Zero-point isotope shift between ¹⁰B³⁵Cl and ¹¹B³⁵Cl

The ³Π state of ¹⁰B³⁵Cl, not rotating and with electron spin ignored, is modelled in cm⁻¹ on the whole line by

H = −7.01674 d²/dx² + V, V = 31590y² + 1100y³ + 1000y⁴ − 500y⁵, y = 1 − e⁻ˣ < 1.

Here x = 1.8(r − 1.708) for a bond length r in Å, and the reduced mass 7.78406 u gives the kinetic coefficient K = 7.01674. V was fitted to CCSD(T)/def2-TZVPP energies from 1.48 to 2.11 Å (rms error 2 cm⁻¹ about its unrounded minimum) and made to keep a single well outside that range; the rounded numbers define H.

For ¹¹B³⁵Cl (reduced mass 8.37317 u) V is the same and K = 6.52306. With E(K) the lowest eigenvalue, bound Δ = E(7.01674) − E(6.52306), and the rms spread of r in ¹⁰B³⁵Cl. All claims are about this model, not about experiment.

Bounds, including derived ones and any figure marked "at least", are rounded outwards (lower ones down, upper ones up). Percentages of Δ come from the printed bounds, and ⟨V⟩ is the printed upper bound less the kinetic energy.

Sturm's theorem gives V ≥ 31370(y + 0.0002)² − 0.17, a Morse curve, so at each K used below

E(K) ≥ 1.0002√(31370K) − K/4 − 0.17.

This is 467.33 for ¹⁰B³⁵Cl and 450.64 for ¹¹B³⁵Cl. The state exp(−px − be⁻ˣ) has kinetic energy Kp/2. For ¹⁰B³⁵Cl, p = 66.63 and b = 67.1 give 233.76269 and ⟨V⟩ ≈ 235.51314, so E ≤ 469.27583, with energy variance 2.760. For ¹¹B³⁵Cl, p = 69.13 and b = 69.6 give 225.46957 and ⟨V⟩ ≈ 227.04951, so E ≤ 452.51908, with energy variance 2.463. From V ≥ 31400(y + 0.0005)² − 1, the next levels are at least 1392 and 1342.7. Temple's inequality subtracts 2.760/922.72 and 2.463/890.18, leaving the lower bounds 469.27283 and 452.51630.

Subtracting gives 14.8 ≤ Δ ≤ 18.7 with the Morse bound. But H is linear in K, so E(K) is concave, and the slope Δ/0.49368 lies between those of chords reaching a distance h further out on either side, to fictitious masses. Errors in E are then multiplied by 0.49368/h, while curvature costs more as h grows. With h = 1, the Morse formula gives E(8.01674) ≥ 499.4 and E(5.52306) ≥ 414.77, so

(499.4 − 469.27583)/1 ≤ Δ/0.49368 ≤ (452.51908 − 414.77)/1, or 14.8 ≤ Δ ≤ 18.7.

The table repeats this with three grades of bound on E, each also calculated at the fictitious masses. The last multiplies the trial state by a sextic in y (6 ms per mass), which gives [469.2746817, 469.2746818] and [452.5180245, 452.5180246] for the two real ones.

Δ from | Morse | Temple | Temple, 7 functions
subtraction | [14.8, 18.7] | [16.7537, 16.7596] | [16.7566571, 16.7566573]
h = 3 | [14.5, 20.0] | [14.9, 19.7] | [14.9, 19.7]
h = 1 | [14.8, 18.7] | [15.9, 17.8] | [15.9, 17.8]
h = 0.3 | [13.0, 20.3] | [16.2, 17.3] | [16.28, 17.28]
h = 0.07 | [2, 31] | [16.39, 17.14] | [16.41, 17.12]
h = 0.01 | [−80, 110] | [16.29, 17.22] | [16.44, 17.08]

With the Morse bound, subtraction (23% of Δ) ties with the best chords (23%, at h = 1). With Temple's, subtraction (0.035% of Δ) beats the best chords (4.5%, at h = 0.07). With 7 functions, subtraction (1.2×10⁻⁶% of Δ) beats the best chords (3.8%, at h = 0.01). The table's best ends give 16.7566571 ≤ Δ ≤ 16.7566573 cm⁻¹. The harmonic rule √31590·(√7.01674 − √6.52306) = 16.8644 is too high by at least 0.10; less the Morse term 0.49368/4 it is 16.7410, too low by at least 0.015.

The slope dE/dK is ⟨−d²/dx²⟩. Chords to K = 7.01674 ± 0.007, with 11 functions, put it between 33.3221 and 33.3389, so Heisenberg's inequality gives Var x ≥ 1/(4·33.3389). In the other direction, the sum rule Σₙ(Eₙ − E₀)|x₀ₙ|² = 7.01674 gives Var x ≤ 7.01674/(E₁ − E₀). From V ≥ 31400(y + 0.0009)² − 3, E₂ ≥ 2302, and Lehmann's method with 10 functions proves E₁ − E₀ ≥ 928.925. Dividing by the scale 1.8 Å⁻¹, the rms spread of r in ¹⁰B³⁵Cl lies in [4.810, 4.829] pm. A grid solution has 4.820 pm, with 0.71% of the sum rule beyond n = 1 (both uncertified). The harmonic value 4.7958 pm is too low by at least 0.014 pm.

Gaps and ratios use the printed bounds unless stated. Intermediate decimals and uncertified values are each rounded from full precision.